Lowest level of a polyomino of 15 squares with free and repulsive walls

· A · · B
· C D E F
G H I J ·
K L M · ·
N O · · ·

In the union of these 15 unit squares, a particle has the energy ∫|∇ψ|² + ∮αψ², so that ∂ψ/∂n + αψ = 0 on the boundary. Here α = 3 along the bottom of NO; and α = 0 (free, or Neumann) on every other wall. Bound the lowest eigenvalue λ, in the continuum. Where is the coarse lower bound's slack?

Bounds are rounded outwards (lower ones down, upper ones up). Gaps come from the printed bounds.

A constant ψ gives λ ≤ (3×2)/15 = 2/5. Along a straight run of squares, the energy per unit probability is at least the lowest level of an interval with the same length and end coefficients.

direction | runs | length | α at the ends | level ≥
along x | A, B | 1 | 0, 0 | 0
along x | CDEF, GHIJ | 4 | 0, 0 | 0
along x | KLM | 3 | 0, 0 | 0
along x | NO | 2 | 0, 0 | 0
along y | ACHLO | 5 | 0, 3 | 0.0867
along y | BF, EJ | 2 | 0, 0 | 0
along y | DIM | 3 | 0, 0 | 0
along y | GKN | 3 | 0, 3 | 0.2224

No square's two runs are cheaper than B's, so slicing gives only λ ≥ 0.

From above, try a piecewise bilinear ψ with these corner values:

 · 16 16  · 19 19
 · 15 15 16 18 19
11 13 14 16 17 18
10 11 12 14 16  ·
 7  7  9 12  ·  ·
 2  2  2  ·  ·  ·

Summed over A to O, ∫|∇ψ|² = (6 + 4 + 16 + 16 + 16 + 12 + 28 + 30 + 48 + 28 + 76 + 88 + 76 + 150 + 226)/6 = 410/3 and ∫ψ² = (8652 + 12658 + 7318 + 8380 + 10108 + 11670 + 4570 + 5640 + 7080 + 8944 + 2794 + 3466 + 5008 + 804 + 1012)/36 = 24526/9. The integral of ψ² is 8 where α = 3. So λ ≤ 723/12263 ≤ 0.05896.

Hersch's method gives each shared edge its own number p, and adds p∫ψ² over that edge to the energy on one side and −p∫ψ² on the other, which changes nothing in total. Each square then separates into intervals with these Robin coefficients at their ends (α at walls), and λ is at least the lowest square's level. The table gives each interval's two coefficients and its ground state, with rounded constants and coordinates measured within the square, and adds up the exact levels, each rounded down.

square | x ends: ground state | y ends: ground state | level ≥
A | (0, 0): 1 | (0.054, 0): cos(0.230(1−y)) | 0.0530
B | (0, 0): 1 | (0.054, 0): cos(0.230(1−y)) | 0.0530
C | (0, −0.062): cosh(0.252x) | (0.185, −0.054): cos(0.340y − 0.50) | −0.0634 + 0.1159 = 0.0525
D | (0.062, −0.088): cosh(0.178x + 0.36) | (0.087, 0): cos(0.291(1−y)) | −0.0318 + 0.0845 = 0.0527
E | (0.088, −0.112): cosh(0.185x + 0.52) | (0.09, 0): cos(0.296(1−y)) | −0.0342 + 0.0873 = 0.0531
F | (0.112, 0): cos(0.329(1−x)) | (0, −0.054): cosh(0.234y) | 0.1079 − 0.0550 = 0.0529
G | (0, −0.191): cosh(0.451x) | (0.282, 0): cos(0.507(1−y)) | −0.2039 + 0.2573 = 0.0534
H | (0.191, −0.11): cos(0.242x − 0.67) | (0.22, −0.185): sinh(0.0751y + 0.36) | 0.0584 − 0.0057 = 0.0527
I | (0.11, −0.153): cosh(0.246x + 0.48) | (0.226, −0.087): cos(0.338y − 0.59) | −0.0607 + 0.1140 = 0.0533
J | (0.153, 0): cos(0.381(1−x)) | (0, −0.09): cosh(0.305y) | 0.1455 − 0.0928 = 0.0527
K | (0, −0.115): cosh(0.346x) | (0.664, −0.282): sin(0.415y + 0.56) | −0.1196 + 0.1725 = 0.0529
L | (0.115, −0.331): cosh(0.523x + 0.22) | (0.782, −0.22): cos(0.572y − 0.94) | −0.2735 + 0.3272 = 0.0537
M | (0.331, 0): cos(0.545(1−x)) | (0, −0.226): cosh(0.494y) | 0.2975 − 0.2441 = 0.0534
N | (0, −0.133): cosh(0.373x) | (3, −0.664): sin(0.439y + 0.15) | −0.1392 + 0.1923 = 0.0531
O | (0.133, 0): cos(0.357(1−x)) | (3, −0.782): sinh(0.272y + 0.091) | 0.1273 − 0.0738 = 0.0535

Hence λ ≥ 0.0525, set by C. Subdividing tightens this. Each row below uses the optimal p on its grid for the lower bound, and Rayleigh–Ritz with piecewise biquadratic functions for the upper one. Graded parts grow as 1:3:5:… from both ends.

parts per side | numbers p | functions | lower | upper | gap/upper | time
1 | 19 | 83 | 0.0530 | 0.0552 | 4.0% | 6 ms
2 equal | 98 | 285 | 0.05392 | 0.05487 | 1.7% | 10 ms
4 graded | 436 | 1049 | 0.05446 | 0.05473 | 0.49% | 30 ms
8 graded | 1832 | 4017 | 0.054628 | 0.054699 | 0.13% | 0.2 s
16 graded | 7504 | 15713 | 0.054676 | 0.054695 | 0.035% | 0.5 s

With undivided squares, the best p makes all 15 levels equal, and their Lagrange multipliers act as probabilities. On the best trial state the 15 inequalities have a total slack of 0.054695 − 0.0530 ≈ 0.0017. The shares, uncertified, are:

square | multiplier | trial probability | slack
B | 13.3% | 13.2% | 2.3%
F | 12.4% | 12.3% | 2.7%
E | 10.4% | 10.5% | 1.2%
J | 9.2% | 9.2% | 7.8%
A | 8.9% | 8.7% | 0.3%
D | 8.7% | 8.7% | 1.6%
C | 7.8% | 7.7% | 7.7%
I | 7.3% | 7.3% | 5.1%
H | 5.6% | 5.6% | 5.0%
M | 5.2% | 5.1% | 30.4%
G | 4.2% | 4.3% | 4.5%
L | 3.2% | 3.3% | 20.1%
K | 2.4% | 2.5% | 0.3%
O | 0.8% | 0.9% | 11.0%
N | 0.6% | 0.7% | <0.1%